Casimir bounds for a Heisenberg magnet on a graph of twelve sites and 16 bonds

Site i has spin sᵢ and spin vector Sᵢ (ħ = 1). Enclose the lowest eigenvalue E₀ of
  (a) H = S₁·S₂ + 4S₁·S₃ + 4S₂·S₄ + 3S₂·S₅ + 4S₃·S₅ + S₃·S₆ + 3S₄·S₇ + S₅·S₇ + 4S₅·S₈ + S₆·S₈ + S₇·S₉ + 4S₈·S₉ + 3S₈·S₁₀ + S₉·S₁₁ + 3S₉·S₁₂ + S₁₀·S₁₂, with spin 1/2 on sites 1, 5, 6, 9 and 10; 1 on sites 2, 3, 4, 7, 8, 11 and 12
  (b) H = 3S₁·S₂ + S₁·S₃ + 3S₂·S₄ + 2S₂·S₅ + 2S₃·S₅ + 2S₃·S₆ + S₄·S₇ + S₅·S₇ + 2S₅·S₈ + S₆·S₈ + S₇·S₉ + 2S₈·S₉ + 3S₈·S₁₀ + 3S₉·S₁₁ + S₉·S₁₂ + 3S₁₀·S₁₂, with spin 1 on sites 1, 3, 5, 9, 10 and 11; 3/2 on sites 2, 6, 7 and 8; 2 on sites 4 and 12

Bounds are rounded outwards (lower ones down, upper ones up). Percentages come from the rounded numbers as printed.

(a) Giving each term its own lowest eigenvalue, E₀ ≥ −46. Larger blocks can do better, and the addition of angular momenta solves some of them.

If the spins of two groups of sites add up to p ≥ q, the scalar product of their spin vectors is at least −q(p + 1). Allowing stars (a site with some of its neighbours), write H as the sum of the left sides in
  3S₁·S₃ ≥ −3·(1/2)·2 = −3
  S₈·S₁₀ ≥ −(1/2)·2 = −1
  S₂·(S₁ + S₄ + S₅) ≥ −1·3 = −3
  S₃·(S₁ + S₅ + S₆) ≥ −1·(5/2) = −5/2
  3S₄·(S₂ + S₇) ≥ −3·1·3 = −9
  S₅·(S₃ + S₈) ≥ −(1/2)·3 = −3/2
  S₅·(S₂ + S₃ + S₈) ≥ −(1/2)·4 = −2
  S₅·(S₂ + S₃ + S₇ + S₈) ≥ −(1/2)·5 = −5/2
  S₈·(S₅ + S₆ + S₉ + S₁₀) ≥ −3
  2S₉·(S₈ + S₁₂) ≥ −2·(1/2)·3 = −3
  S₉·(S₇ + S₈ + S₁₁ + S₁₂) ≥ −5/2
  S₁₀·(S₈ + S₁₂) ≥ −3/2
The shared terms add up: 3 + 1 = 4 for S₁·S₃; 1 + 1 + 1 = 3 for S₈·S₁₀, S₂·S₅; 1 + 3 = 4 for S₂·S₄; 1 + 1 + 1 + 1 = 4 for S₃·S₅, S₅·S₈; 1 + 2 + 1 = 4 for S₈·S₉; 2 + 1 = 3 for S₉·S₁₂. So E₀ ≥ −69/2 = −34.5. Allowing bipartite blocks (two groups with every bond between them) gains nothing.

For an upper bound, take the state with
  S₁ + S₅ + S₆ (spin 3/2) and S₃ coupled to spin 1/2 down, with scalar product −5/2 and ⟨S₁ᶻ⟩ = ⟨S₅ᶻ⟩ = ⟨S₆ᶻ⟩ = −5/18, ⟨S₃ᶻ⟩ = 1/3
  S₄ and S₂ + S₇ (spin 2) coupled to spin 1 up, with scalar product −3 and ⟨S₂ᶻ⟩ = ⟨S₇ᶻ⟩ = 3/4, ⟨S₄ᶻ⟩ = −1/2
  S₈ + S₁₁ + S₁₂ (spin 3) and S₉ + S₁₀ (spin 1) coupled to spin 2 up, with scalar product −4 and ⟨S₈ᶻ⟩ = ⟨S₁₁ᶻ⟩ = ⟨S₁₂ᶻ⟩ = 8/9, ⟨S₉ᶻ⟩ = ⟨S₁₀ᶻ⟩ = −1/3
In a group of sites at its largest spin p, Sᵢ acts as sᵢ/p times the group's spin, and an inner bond gives sᵢsⱼ. The moments follow from a rule: if spins p and q are coupled to total spin S with Sᶻ = S, the first has the mean z component [S(S+1) + p(p+1) − q(q+1)]/(2S + 2). A bond between separate factors of the state gives ⟨Sᵢᶻ⟩⟨Sⱼᶻ⟩. This gives ⟨H⟩ = (−5/18)·(3/4) + 4·(−5/6) + 4·(−3/2) + 3·(3/4)·(−5/18) + 4·(−5/6) − 5/6 + 3·(−3/2) + (−5/18)·(3/4) + 4·(−5/18)·(8/9) + (−5/18)·(8/9) + (3/4)·(−1/3) + 4·(−2/3) + 3·(−2/3) − 2/3 + 3·(−2/3) − 2/3 ≤ −28.5262.

Hence −34.5 ≤ E₀ ≤ −28.5262, a gap of 21% of the trial energy's depth below the spectrum's mean (at 0).

(b) Term by term, E₀ ≥ −343/4.

Allowing stars, write H as the sum of the left sides in
  S₃·S₆ ≥ −5/2
  S₄·S₇ ≥ −(3/2)·3 = −9/2
  2S₉·S₁₁ ≥ −2·1·2 = −4
  S₁₀·S₁₂ ≥ −3
  2S₂·(S₁ + S₄) ≥ −2·(3/2)·4 = −12
  S₂·(S₁ + S₄ + S₅) ≥ −(3/2)·5 = −15/2
  S₃·(S₁ + S₅ + S₆) ≥ −1·(9/2) = −9/2
  S₅·(S₂ + S₃ + S₇ + S₈) ≥ −1·(13/2) = −13/2
  S₈·(S₅ + S₆ + S₉ + S₁₀) ≥ −(3/2)·(11/2) = −33/4
  S₉·(S₇ + S₈ + S₁₁ + S₁₂) ≥ −1·7 = −7
  2S₁₀·(S₈ + S₁₂) ≥ −2·1·(9/2) = −9
Here 1 + 1 = 2 for S₃·S₆, S₂·S₅, S₃·S₅, S₅·S₈, S₈·S₉; 2 + 1 = 3 for S₉·S₁₁, S₁·S₂, S₂·S₄; 1 + 2 = 3 for S₁₀·S₁₂, S₈·S₁₀. So E₀ ≥ −275/4 = −68.75. Allowing bipartite blocks gains nothing.

For an upper bound, take the state with
  S₂ and S₁ + S₄ + S₅ (spin 4) coupled to spin 5/2 down, with scalar product −15/2 and ⟨S₁ᶻ⟩ = ⟨S₅ᶻ⟩ = −25/28, ⟨S₂ᶻ⟩ = 15/14, ⟨S₄ᶻ⟩ = −25/14
  S₈ + S₁₁ + S₁₂ (spin 9/2) and S₉ + S₁₀ (spin 2) coupled to spin 5/2 up, with scalar product −11 and ⟨S₈ᶻ⟩ = 55/42, ⟨S₉ᶻ⟩ = ⟨S₁₀ᶻ⟩ = −5/7, ⟨S₁₁ᶻ⟩ = 55/63, ⟨S₁₂ᶻ⟩ = 110/63
  S₃ᶻ = 1, S₆ᶻ = −3/2, S₇ᶻ = 3/2
This gives ⟨H⟩ = 3·(−15/8) − 25/28 + 3·(−15/4) + 2·(−15/8) + 2·(−25/28) + 2·(−3/2) + (−25/14)·(3/2) + (−25/28)·(3/2) + 2·(−25/28)·(55/42) + (−3/2)·(55/42) + (3/2)·(−5/7) + 2·(−11/6) + 3·(−11/6) + 3·(−11/9) − 22/9 + 3·(−22/9) ≤ −58.3066.

Hence −68.75 ≤ E₀ ≤ −58.3066, a gap of 18% of the trial energy's depth below the spectrum's mean (at 0).